Zero-point isotope shift between ⁶Li¹²¹Sb and ⁷Li¹²¹Sb

The ³Σ⁻ state of ⁶Li¹²¹Sb, not rotating and with electron spin ignored, is modelled in cm⁻¹ on the whole line by

H = −2.942 d²/dx² + V, V = 14970y² − 300y³ + 400y⁴ − 300y⁵, y = 1 − e⁻ˣ < 1.

Here x = 1(r − 2.644) for a bond length r in Å, and the reduced mass 5.73 u gives the kinetic coefficient K = 2.942. V was fitted to CCSD(T)/def2-TZVPP energies from 2.23 to 3.29 Å (rms error 2 cm⁻¹ about its unrounded minimum) and made to keep a single well outside that range; the rounded numbers define H.

For ⁷Li¹²¹Sb (reduced mass 6.6312 u) V is the same and K = 2.5422. With E(K) the lowest eigenvalue, bound Δ = E(2.942) − E(2.5422), and the rms spread of r in ⁶Li¹²¹Sb. All claims are about this model, not about experiment.

Bounds, including derived ones and any figure marked "at least", are rounded outwards (lower ones down, upper ones up). Percentages of Δ come from the printed bounds, and ⟨V⟩ is the printed upper bound less the kinetic energy.

Sturm's theorem gives V ≥ 14770y², a Morse curve, so at each K used below

E(K) ≥ √(14770K) − K/4.

This is 207.71 for ⁶Li¹²¹Sb and 193.13 for ⁷Li¹²¹Sb. The state exp(−px − be⁻ˣ) has kinetic energy Kp/2. For ⁶Li¹²¹Sb, p = 70.88 and b = 71.4 give 104.264480 and ⟨V⟩ ≈ 104.905011, so E ≤ 209.169491, with energy variance 0.2767. For ⁷Li¹²¹Sb, p = 76.28 and b = 76.8 give 96.959508 and ⟨V⟩ ≈ 97.524091, so E ≤ 194.483599, with energy variance 0.2176. From V ≥ 14700y², the next levels are at least 617.2 and 574.2. Temple's inequality subtracts 0.2767/408.03 and 0.2176/379.72, leaving the lower bounds 209.168812 and 194.483025.

Subtracting gives 13.2 ≤ Δ ≤ 16.1 with the Morse bound. But H is linear in K, so E(K) is concave, and the slope Δ/0.3998 lies between those of chords reaching a distance h further out on either side, to fictitious masses. Errors in E are then multiplied by 0.3998/h, while curvature costs more as h grows. With h = 0.4, the Morse formula gives E(3.342) ≥ 221.33 and E(2.1422) ≥ 177.34, so

(221.33 − 209.169491)/0.4 ≤ Δ/0.3998 ≤ (194.483599 − 177.34)/0.4, or 12.1 ≤ Δ ≤ 17.2.

The table repeats this with three grades of bound on E, each also calculated at the fictitious masses. The last multiplies the trial state by a sextic in y (5 ms per mass), which gives [209.1692475, 209.1692476] and [194.4833918, 194.4833919] for the two real ones.

Δ from | Morse | Temple | Temple, 7 functions
subtraction | [13.2, 16.1] | [14.6852, 14.6865] | [14.6858556, 14.6858558]
h = 1 | [12.4, 17.6] | [13.1, 17.2] | [13.1, 17.2]
h = 0.4 | [12.1, 17.2] | [13.7, 16.0] | [13.7, 16.0]
h = 0.1 | [8, 21] | [14.0, 15.5] | [14.0, 15.4]
h = 0.03 | [−6, 34] | [14.1, 15.3] | [14.1, 15.3]
h = 0.005 | [−103, 124] | [14.1, 15.3] | [14.1, 15.3]

With the Morse bound, subtraction (20% of Δ) beats the best chords (35%, at h = 0.4). With Temple's, subtraction (0.0089% of Δ) beats the best chords (8.2%, at h = 0.03). With 7 functions, subtraction (1.4×10⁻⁶% of Δ) beats the best chords (8.2%, at h = 0.03). The table's best ends give 14.6858556 ≤ Δ ≤ 14.6858558 cm⁻¹. The harmonic rule √14970·(√2.942 − √2.5422) = 14.77989 is too high by at least 0.094; less the Morse term 0.3998/4 it is 14.67994, too low by at least 0.0059.

The slope dE/dK is ⟨−d²/dx²⟩. Chords to K = 2.942 ± 0.003, with 11 functions, put it between 35.4221 and 35.4404, so Heisenberg's inequality gives Var x ≥ 1/(4·35.4404). In the other direction, the sum rule Σₙ(Eₙ − E₀)|x₀ₙ|² = 2.942 gives Var x ≤ 2.942/(E₁ − E₀). From V ≥ 14770y², E₂ ≥ 1023, and Lehmann's method with 10 functions proves E₁ − E₀ ≥ 413.886. Dividing by the scale 1 Å⁻¹, the rms spread of r in ⁶Li¹²¹Sb lies in [8.398, 8.432] pm. A grid solution has 8.415 pm, with 0.74% of the sum rule beyond n = 1 (both uncertified). The harmonic value 8.3722 pm is too low by at least 0.025 pm.

Gaps and ratios use the printed bounds unless stated. Intermediate decimals and uncertified values are each rounded from full precision.